Rabi model with a Kerr term: which of two sectors lies lower

A doublet (σz = ±1, σ₊ = σ₋† = |↑⟩⟨↓|) couples to an untruncated oscillator a. In units of a's quantum,
H = a†a + 0.1σz + 0.05a†²a² + 0.2(a + a†)(σ₊ + σ₋).
E₁ is the lowest energy among the states that H connects to |0,↓⟩ (no quanta), and E₂ the same for |0,↑⟩. Enclose E₂ − E₁.

Bounds are rounded outwards (lower ones down, upper ones up), and pivots are rounded down. Gaps come from the printed numbers.

First sector. aσ₊ annihilates |0,↓⟩, and a†σ₊ and a†σ₋ alternately generate |0,↓⟩, |1,↑⟩, |2,↓⟩, |3,↑⟩, |4,↓⟩, …. In this chain d(n) = ⟨n|H|n⟩ and β(n) = ⟨n−1|H|n⟩², counting sites from 0.
|2j,↓⟩: d(2j) = 2j − 0.1 + 0.05(2j)(2j−1) = 0.2j² + 1.9j − 0.1, β(2j) = 0.04(2j).
|2j+1,↑⟩: d(2j+1) = (2j+1) + 0.1 + 0.05(2j+1)(2j) = 0.2j² + 2.1j + 1.1, β(2j+1) = 0.04(2j+1).
Thus d = −0.1, 1.1, 2, 3.4, 4.5, 6.1, 7.4, 9.2, … and β = 0, 0.04, 0.08, 0.12, 0.16, 0.2, 0.24, 0.28, ….

Second sector. aσ₋ annihilates |0,↑⟩, and a†σ₋ and a†σ₊ alternately generate |0,↑⟩, |1,↓⟩, |2,↑⟩, |3,↓⟩, |4,↑⟩, ….
|2j,↑⟩: d(2j) = 2j + 0.1 + 0.05(2j)(2j−1) = 0.2j² + 1.9j + 0.1, β(2j) = 0.04(2j).
|2j+1,↓⟩: d(2j+1) = (2j+1) − 0.1 + 0.05(2j+1)(2j) = 0.2j² + 2.1j + 0.9, β(2j+1) = 0.04(2j+1).
Thus d = 0.1, 0.9, 2.2, 3.2, 4.7, 5.9, 7.6, 9, … and β = 0, 0.04, 0.08, 0.12, 0.16, 0.2, 0.24, 0.28, ….

In the first sector, ψ = (20, −3) has Σψ² = 409 and Σdψ² = −40 + 9.9 = −30.1, and the links subtract 2(60√0.04) ≥ 24, so ⟨H⟩ ≤ (−30.1 − 24)/409 ≤ −0.132. For any weight q > 0, a link can lower the energy by at most qψ(n)² + (β/q)ψ(n−1)², by a completed square. So H ≥ diag R, with R(n) = d(n) − q(n) − β(n+1)/q(n+1) and q(0) = 0. In the second sector, q(2j) = 2j and q(2j+1) = 2j+1 give
R(2j) = 0.2j² + 1.9j + 0.1 − 2j − 0.04 = 0.2j² − 0.1j + 0.06,
R(2j+1) = 0.2j² + 2.1j + 0.9 − (2j+1) − 0.04 = 0.2j² + 0.1j − 0.14.
Beyond site 3, R(n) ≥ R(4) = 0.66 ≥ x = 0.049, so there the pivots of H − x, eliminated inwards by p(n) = d(n) − x − β(n+1)/p(n+1), are at least q(n). From q(4) = 4, rounding down:
p(3): 3.151 − 0.16/4 → 3.111
p(2): 2.151 − 0.12/3.111 → 2.112
p(1): 0.851 − 0.08/2.112 → 0.813
p(0): 0.051 − 0.04/0.813 → 0.001
All are positive, so E₂ ≥ 0.049 > −0.132 ≥ E₁.

Conversely, for E₂, ψ = (20, −5, 1) has Σψ² = 426 and Σdψ² = 40 + 22.5 + 2.2 = 64.7, and the links subtract 2(100√0.04 + 5√0.08) ≥ 42.82, so ⟨H⟩ ≤ (64.7 − 42.82)/426 ≤ 0.052. For E₁, q(2j) = 2j and q(2j+1) = 2j+1 give
R(2j) = 0.2j² + 1.9j − 0.1 − 2j − 0.04 = 0.2j² − 0.1j − 0.14,
R(2j+1) = 0.2j² + 2.1j + 1.1 − (2j+1) − 0.04 = 0.2j² + 0.1j + 0.06.
Beyond site 3, R(n) ≥ R(4) = 0.46 ≥ x = −0.135, and from q(4) = 4:
p(3): 3.535 − 0.16/4 → 3.495
p(2): 2.135 − 0.12/3.495 → 2.1
p(1): 1.235 − 0.08/2.1 → 1.196
p(0): 0.035 − 0.04/1.196 → 0.001
Hence 0.181 ≤ E₂ − E₁ ≤ 0.052 + 0.135 = 0.187.

With more digits, and the two gaps' sum relative to the splitting of about 0.184:
last site kept | E₁ | E₂ | both gaps/splitting | decided | time
1 | [−0.1336, −0.1324] | [0.0505, 0.0528] | 0.019 | yes | 6 ms
2 | [−0.133466, −0.133446] | [0.050700, 0.050742] | 3.4e-4 | yes | 6 ms
3 | [−0.13346296, −0.13346276] | [0.05070222, 0.05070274] | 3.9e-6 | yes | 8 ms
So 0.18416498 ≤ E₂ − E₁ ≤ 0.18416570 from the last row, against 0.2 without the coupling. The last row's upper states have ⟨a†a⟩ ≈ 0.0282 and ⟨σz⟩ ≈ −0.946, against ⟨a†a⟩ ≈ 0.0593 and ⟨σz⟩ ≈ 0.886 (uncertified).

With the couplings scaled by λ:
λ | E₂ − E₁
0.25 | [0.198, 0.199]
0.5 | [0.195, 0.196]
0.75 | [0.190, 0.191]
1 | [0.184, 0.185]
1.25 | [0.175, 0.176]
1.5 | [0.166, 0.167]
2 | [0.144, 0.145]